Is there a gap in a qutrit chain with the moves 02 ↔ 10 and 12 ↔ 22?

Each site of an infinite chain has the states |0⟩, |1⟩, |2⟩, and H = Σhᵢ, where hᵢ acts on 2 consecutive sites as P₁ + P₂ + 2P₃, with orthogonal projectors on
P₁: 2|02⟩ − |10⟩
P₂: |12⟩ − 2|22⟩
P₃: the span of |01⟩, |11⟩
Bound Δ, the infimum of the positive spectrum over all finite defects and domain walls between zero-energy states.

All bounds are rounded outwards (lower ones down, upper ones up). The percentage width comes from the printed bounds, as does the percentage after “at least”, which is rounded down.

The moves conserve the count N(1) + N(2). Up to period 3, the repeating pattern on which no term acts is 0.

Upper bounds. H maps a finite defect in such patterns only to other shapes and positions of it, and any positive level among these is at least Δ. A search of hundreds of defects for low levels gave these examples:
- …000 11 000…, …000 102 000…, …000 22 000… and …000 12 000… form a closed class, which stays in place. On it 5H = [[21,−2,0,0], [−2,15,−2,0], [0,−2,8,−2], [0,0,−2,11]]. Here the lowest level is at most 1.320, a root of 25x³ − 200x² + 475x − 336.
- …000 21 000…, …000 101 000…, …000 202 000… and …000 1002 000… form a closed class, which stays in place. On it 5H = [[5,−2,−2,0], [−2,22,0,−2], [−2,0,8,−2], [0,−2,−2,15]]. Here the lowest level is at most 0.7433, a root of 25x³ − 175x² + 310x − 144.
- …000 1 000… and …000 2 000… form a closed class, which stays in place. On it 5H = [[11,−2], [−2,4]]. Here the lowest level is (15 − √65)/10 ≤ 0.6938.

On 3 sites, h₁+h₂ splits the strings on which it acts into connected classes:
001 (and 2 more with this spectrum): 2
002 010 (and 1 more with this spectrum): [[4,−2], [−2,11]]/5, characteristic polynomial 5x² − 15x + 8, eigenvalues (15 − √65)/10, (15 + √65)/10
011 (and 1 more with this spectrum): 4
012 022 102 110: [[11,−2,0,0], [−2,8,−2,0], [0,−2,5,−2], [0,0,−2,11]]/5, characteristic polynomial (5x² − 15x + 8)(5x² − 20x + 19), eigenvalues (15 − √65)/10, (10 − √5)/5, (15 + √65)/10, (10 + √5)/5
020 100 (and 3 more with this spectrum): [[4,−2], [−2,1]]/5, eigenvalues 0, 1
112 122 212 222: [[11,−2,0,0], [−2,5,0,−2], [0,0,1,−2], [0,−2,−2,8]]/5, characteristic polynomial 125x⁴ − 625x³ + 975x² − 475x + 32, eigenvalues 0.0798, 0.750, 1.83, 2.34

Lower bounds. Let εₘ be the least nonzero level of m consecutive terms with open ends. Terms more than 1 apart commute, so their products are ≥ 0, and ‖h‖ ≤ 2. Squaring the block and adding its translates, as Knabe did, then gives Δ ≥ (mεₘ − 2)/(m − 1), which no length below makes positive. More flexibly, a semidefinite program makes Σᵢⱼhᵢhⱼ/(m − |i − j|) − γΣhᵢ/m + Y⊗1 − 1⊗Y ≥ 0 on the block, where Y acts on the excited states of m − 1 terms, within each class of strings that they connect. Over all translates Y cancels and only distant products are missing, so H² ≥ γH and Δ ≥ γ.
m | largest matrix | εₘ ≥ | in the class of | unknowns in Y | γ | seconds
2 | 4 | 0.0797 | 112 | 4 | fails (≈ −0.82) | 0.01
3 | 8 | 0.0797 | 1120 | 35 | 0.149 | 0.09
4 | 16 | 0.0797 | 11200 | 185 | 0.271 | 0.2
5 | 32 | 0.0797 | 112000 | 891 | 0.390 | 1
6 | 64 | 0.0797 | 1120000 | 4259 | 0.453 | 22
7 | 128 | 0.0797 | 11200000 | – | not run | 0.7
8 | 256 | 0.0797 | 112000000 | – | not run | 2

What mattered at m = 5. Each version of that inequality is limited by a worst block state (uncertified), whose products at distance 0, 1, … add up to about the best γ, in units of its energy. With Y = 0 it has 49, 51, ≈0, ≈0, ≈0% of its energy on successive terms (averaged over degenerate states), whereas Y forces equal shares.
version | % of its energy in the leading parts of h | products by distance | γ
Y = 0 | P₂: 98, P₃: 2 | 1.021, −1.176, ≈0, ≈0, ≈0 | none
no products beyond distance 1 | P₂: 93, P₃: 7 | 1.0725, −1.0178 | 0.0547
full | P₂: 97, P₃: 3 | 1.033, −0.933, 0.127, 0.106, 0.057 | 0.390

So 0.453 ≤ Δ ≤ 0.6938, a width of 35% of the upper bound. The level ε₈ ≤ 0.0798, with 49, 51, ≈0, ≈0, ≈0, ≈0, ≈0, ≈0% of its energy on successive terms (averaged over its degenerate states), lies at least 82% below Δ: the ends put it inside the bulk gap.